Hydrogen in a hard sphere with a tetrahedral field

In atomic units and without spin, H = ½p² − 1/r + (x²z − y²z) in the continuum ball r < 2, with ψ = 0 at its wall. Enclose E, the lowest level with L_z ≡ 1 mod 2 and even parity in y. Levels are counted within that sector.

Bounds are rounded outwards (lower ones and floors down, upper ones up). Gaps come from the printed numbers.

Split off U = (x²z − y²z), which is at least −3.08 in the ball. The rest separates, and local energies bound its first levels:
level | orbital (m) | at least | with U = −3.08
1 | 2p (1) | 1.576 | −1.504
2 | 3d (1) | 3.327 | 0.247
3 | 4f (1) | 5.342 | 2.262
4 | 4f (3) | 5.342 | 2.262
5 | 3p (1) | 6.269 | 3.189
6 | 5g (1) | 7.646 | 4.566

Try f = r(2 − r)Y(1, 1), where Y(ℓ, m) are normalized spherical harmonics with Condon–Shortley signs, taken real and going as cos mφ.
  (x²z − y²z)Y(1, 1) = r³[(2√5/35)Y(2, 1) + (√210/105)Y(4, 3) − (√30/105)Y(4, 1)], and ⟨r³⟩ = 7/3.
With ⟨½p²⟩ = 21/8 and ⟨1/r⟩ = 7/8, E ≤ 2.625 − 0.875 ≤ 1.750, and the variance is 2.486. Temple's bound E ≥ ⟨H⟩ − variance/(ρ − ⟨H⟩) needs a floor ρ under level 2 but above ⟨H⟩, and 0.247 is too low.

To raise it, replace U by sU − 3.08(1 − s), so that every level rises with s. A floor ρ for one level then stays valid at larger s. There, each negative root of (H − ρ)v = μ(H − ρ)²v in a basis gives a floor ρ + 1/μ for one of the levels below (Lehmann). With 308 polynomials, and each s chosen beforehand from their Ritz values:
s | floor used | new floors, from level 1 | seconds, given the matrices
0.4 | 4.566 for level 6 | −0.282, 1.470, 3.484, 3.497, 4.406 | 0.03
0.65 | 4.406 for level 5 | 0.472, 2.227, 4.237, 4.272 | 0.04
1 | 4.237 for level 3 | 1.515, 3.275 | 0.04
With ρ = 3.275 as the floor for level 2, the single function f gives E ≥ 1.7500 − 2.486/1.525 ≥ 0.1. Four orthogonal functions, each normalized, do better:
function | row of H | row of H² | coefficient
r(2 − r)Y(1, 1) | 1.7500, 0.9682, 0.3359, 0.3862 | 5.5484, 15.2081, 2.4249, 4.7701 | 50
r(2 − r)(r − 5/4)Y(1, 1) | 0.9682, 7.0500, 0.2602, 0.3847 | 15.2081, 84.5745, 4.2689, 8.6913 | −9
r²(2 − r)Y(2, 1) | 0.3359, 0.2602, 3.7500, 0 | 2.4249, 4.2689, 23.2638, 0.3778 | −1
r⁴(2 − r)Y(4, 3) | 0.3862, 0.3847, 0, 9.1000 | 4.7701, 8.6913, 0.3778, 138.5318 | −1
That mixture has ⟨H⟩ ≈ 4026.9182/2583 ≈ 1.5590, ⟨H²⟩ ≈ 6710.5793/2583 ≈ 2.5980 and variance 0.168, so 1.461 ≤ E ≤ 1.559.

Lehmann's lower bound is Temple's for the best mixture. Here it and Ritz's upper bound use polynomials in r, x, y and z that vanish at the wall, and Δ ≈ 1.76 is the distance to level 2.
degree | functions | Lehmann from 3.275 | Ritz | gap/Δ | seconds, given the matrices
2 | 1 | 0.1 | 1.8 | 0.97 | 0.004
3 | 3 | 1.448 | 1.542 | 0.053 | 0.003
4 | 7 | 1.456 | 1.535 | 0.045 | 0.003
5 | 13 | 1.484 | 1.520 | 0.020 | 0.004
6 | 22 | 1.51428 | 1.51521 | 5.3e-4 | 0.003
8 | 50 | 1.51479 | 1.51505 | 1.5e-4 | 0.005
10 | 95 | 1.5150342 | 1.5150356 | 8.0e-7 | 0.01
The first floor, 0.247, is below E itself.

The best function has ⟨x²z − y²z⟩ ≈ −0.124 (f has 0), and its largest weights are 0.9739 on Y(1, 1), 0.0228 on Y(2, 1), 0.0027 on Y(4, 3), 3.8e-4 on Y(4, 1) and 1.5e-4 on Y(3, 3) (uncertified).

Scaling the applied field:
factor | steps in s | level 2's floor before | after | lower | upper
0.1 | 1 | 3.019 | 3.326 | 1.57541 | 1.57542
0.3 | 1 | 2.403 | 3.322 | 1.57059 | 1.57060
0.7 | 2 | 1.171 | 3.301 | 1.54633 | 1.54634
1 | 3 | 0.247 | 3.275 | 1.51503 | 1.51504
1.3 | 3 | −0.677 | 3.241 | 1.47206 | 1.47207